Weighted clusters for the spin-1/2 XXZ model on a modulated honeycomb lattice, J = (1, 0.4), Δ = 0.5

Spins 1/2 sit on an infinite honeycomb lattice with a periodic pattern of couplings. Its 2D cell has six sites (A1 to A3, B, C1, C2), and B(0,−1) is B shifted by (0,−1) cells. Each cell's nine bonds form two symmetry classes:
class 1, J₁ = 1: A1–B, A2–B(0,−1), A3–B (making three-arm stars)
class 2, J₂ = 0.4: A1–C1, A1–C2(1,0), A2–C1, A2–C2, A3–C1(−1,1), A3–C2 (making a connected net)
H = Σ J (SˣᵢSˣⱼ + SʸᵢSʸⱼ + Δ SᶻᵢSᶻⱼ) counts each bond once, with Δ = 0.5 and ħ = 1. Bound the ground-state energy per site, e.

Bounds are rounded outwards (lower ones down, upper ones up). Unless stated otherwise, gaps and percentages come from the printed numbers.

Let t₁, t₂ be the means of ⟨SˣSˣ + SʸSʸ⟩ over each class and z₁, z₂ those of ⟨SᶻSᶻ⟩ over each class. Then e = 0.5 t₁ + 0.4 t₂ + 0.25 z₁ + 0.2 z₂. One bond splits by its total Sᶻ, with levels −0.625, 0.375, 0.125 in class 1; −0.25, 0.15, 0.05 in class 2. Term by term, e ≥ −(1/2) × 0.625 − 0.25 = −0.5625.

Any state bounds e from above. These repeat a unit along the given cell vectors, perhaps with commuting or disjoint gates on top, so that interval arithmetic can evaluate them on the infinite lattice.
optimized unit | repeated by | e ≤
six unentangled spins | (1,0) (0,1) | −0.225 + 10⁻⁶
six spins with 9 commuting gates exp(−iθSᶻSᶻ), one a bond, in local axes | (1,0) (0,1) | −0.2837
one 16-site and one 8-site cluster | (2,−2) (1,1) | −0.2802
one 16-site and one 8-site cluster joined by four 4-site and one 2-site gate | (2,−2) (1,1) | −0.2882

For Anderson's cluster bound, spread one cell's total couplings, 3 for t₁, 2.4 for t₂, 1.5 for z₁ and 1.2 for z₂, over the matching terms in a cluster, to make an operator W. Averaged over its symmetry copies, ⟨W⟩ = 6e in the ground state, so e ≥ λ/6 for its lowest eigenvalue λ. The weights can be tuned, and other terms added with weights that cancel over equivalent places, since neither changes that average. These are six of 50 clusters tried with tuned weights, each the best trade-off of bound and simplicity in its size range, except III, picked as a weaker contrast:
I, a class-2 bond with two of its four neighbours and one further site: A1, C1, B, C2(1,0), A3
II, A1 with its three neighbours and two further sites: A1, B, C1, C2(1,0), A3, A2(0,1)
III, C1 with its three neighbours and three further sites: C1, A1, A2, A3(1,−1), B, B(0,−1), B(1,−1)
IV, a hexagon with three of its six neighbours: A1, B, A3, C2, A2, C1, A2(0,1), C2(1,0), C1(−1,1)
V, A1 with its three neighbours and eight further sites: A1, B, C1, C2(1,0), A2, A3(1,0), A3, A2(0,1), C2, C1(0,1), C2(0,1), C1(−1,1)
VI, B with its three neighbours and nine further sites: B, A1, A3, A2(0,1), C1, C2, C1(0,1), C2(1,0), C2(0,1), C1(−1,1), A2, A3(1,0), A1(−1,1)

The table has certified lower bounds on e, with the number of free weights in brackets. The gap is from a row's best bound to the best trial state's energy, relative to that energy's magnitude, 0.2882.
cluster | sites | bonds by class | equal weights | tuned weights | added pair terms | added four-site terms | gap | seconds
I | 5 | 2+2 | −0.3526 | −0.3325 (4) | −0.3325 (6) | −0.3325 (9) | 15% | <0.1
II | 6 | 3+2 | −0.3348 | −0.3208 (2) | −0.3208 (4) | −0.3208 (7) | 11% | 0.2
III | 7 | 3+3 | −0.3708 | none free | none free | none free | 29% | <0.1
IV | 9 | 3+6 | −0.3172 | −0.3080 (6) | −0.3037 (16) | not run | 5.4% | 0.5
V | 12 | 3+10 | −0.3116 | −0.3028 (10) | −0.3012 (42) | not run | 4.5% | 2
VI | 13 | 3+12 | −0.3129 | −0.3013 (2) | −0.3010 (4) | not run | 4.4% | 3
On VI, tuned weights close 47% of the gap from −0.3129 and added pair terms 1.2%. The 6 sites of II beat the 7 of III by 0.05.

Number the sites of V from 1 to 12. Each row's terms share its weight evenly.
for | terms | equal weight | mean in a ground state of that W | tuned weight
t₁ | 1–2 | 1 | −0.306 | 1.057
t₁ | 2–7, 2–8 | 2 | −0.296 | 1.943
t₂ | 1–3, 1–4 | 0.48 | −0.249 | 1.047
t₂ | 3–5, 4–6 | 0.48 | −0.340 | 0.073
t₂ | 5–9, 6–10 | 0.48 | −0.344 | −0.056
t₂ | 7–9, 8–10 | 0.48 | −0.244 | 0.939
t₂ | 7–12, 8–11 | 0.48 | −0.306 | 0.397
z₁ | 1–2 | 0.5 | −0.102 | 0.565
z₁ | 2–7, 2–8 | 1 | −0.097 | 0.935
z₂ | 1–3, 1–4 | 0.24 | −0.061 | 0.213
z₂ | 3–5, 4–6 | 0.24 | −0.129 | 0.151
z₂ | 5–9, 6–10 | 0.24 | −0.132 | 0.261
z₂ | 7–9, 8–10 | 0.24 | −0.057 | −0.034
z₂ | 7–12, 8–11 | 0.24 | −0.083 | 0.609
Equal weights let t₂ be −0.344 on 5–9 but −0.244 on the equivalent 7–9. Tuning gives these two terms the weights −0.028 and 0.47, and both means become −0.297 in a mixture of the tuned W's lowest states. For total Sᶻ = 0, 1, 2, 3, 4, W's lowest levels are −1.8163, −1.8065, −1.7546, −1.6381, −1.3000, and no other sector goes below the least of them. With these rounded weights, interval Cholesky factorization proves W ≥ −1.8164, so e ≥ −0.3028.

That optimum still tells apart operators that the lattice makes equivalent. Added terms equalize the sets (a), (b) and (c) in turn, each the best of up to four tried, using seven of the 32 further free weights.
set | added terms | mean just before its turn | weight
(a) | SˣSˣ + SʸSʸ on 3–4 | 0.254 | 0.06
(a) | SˣSˣ + SʸSʸ on 3–9, 4–10 | 0.220 | −0.32
(a) | SˣSˣ + SʸSʸ on 9–12, 10–11 | 0.259 | 0.29
(a) | SˣSˣ + SʸSʸ on 11–12 | 0.256 | −0.03
(b) | Sᶻ₃Sᶻ₄ | −0.005 | 0.06
(b) | Sᶻ₃Sᶻ₉, Sᶻ₄Sᶻ₁₀ | −0.011 | −0.19
(b) | Sᶻ₁₀Sᶻ₁₁, Sᶻ₉Sᶻ₁₂ | 0.007 | 0.2
(b) | Sᶻ₁₁Sᶻ₁₂ | −0.011 | −0.07
(c) | SˣSˣ + SʸSʸ on 5–10, 6–9 | −0.206 | 0.05
(c) | SˣSˣ + SʸSʸ on 5–11, 6–12 | −0.256 | −0.05
The 14 earlier weights are now 1.03, 1.97, 0.91, 0.03, 0, 0.88, 0.58, 0.52, 0.98, 0.3, 0.2, 0.19, 0.15, 0.36. With this rounding, W ≥ −1.8091, so e ≥ −0.3016, a gain of 0.0012. With unrounded weights, the three steps bring 45%, 38% and 17% of the gain. The table's −0.3012 comes from a separate certificate, with all 42 free weights tuned to seven decimals.

The best lower bound is the table's entry for VI with added pair terms, whose certificate isn't printed. So −0.3010 ≤ e ≤ −0.2882, which is 0.0632 to 0.0760 below the unentangled state's −0.225. Quantum Monte Carlo on 864 sites at temperature 1/40 gives an uncertified −0.2909 ± 0.0001, 79% of the way from the lower bound to the upper.
uncertified mean | optimum of cluster VI | best trial state | difference × coefficient in e
t₁ | −0.2922 | −0.2966 | −0.0022
t₂ | −0.2895 | −0.2622 | 0.0109
z₁ | −0.0935 | −0.0929 | 0.0002
z₂ | −0.0784 | −0.0593 | 0.0038
The last column adds up to 0.0127, which differs from cluster VI's gap of 0.0128 owing to rounding.

Retuning cluster V, without added terms, at other values of Δ gives these bounds, beside its uncertified means:
Δ | e ≥ | t₁ | t₂ | z₁ | z₂
−0.1 | −0.2618 | −0.30 | −0.30 | −0.07 | −0.06
0.1 | −0.2741 | −0.30 | −0.30 | −0.08 | −0.07
0.3 | −0.2877 | −0.29 | −0.30 | −0.08 | −0.07
0.7 | −0.3194 | −0.28 | −0.29 | −0.10 | −0.09
0.9 | −0.3376 | −0.27 | −0.29 | −0.11 | −0.10
1.3 | −0.3895 | −0.22 | −0.20 | −0.17 | −0.18
Used as a trial state at another Δ, the original ground state has energy e + (0.5 z₁ + 0.4 z₂)(Δ − 0.5), which can't be below that row's bound. Since e ≤ −0.2882, Δ = 0.9 gives 0.5 z₁ + 0.4 z₂ ≥ (−0.3376 + 0.2882)/0.4 ≥ −0.124 and Δ = −0.1 gives 0.5 z₁ + 0.4 z₂ ≤ (−0.2618 + 0.2882)/(−0.6) ≤ −0.044.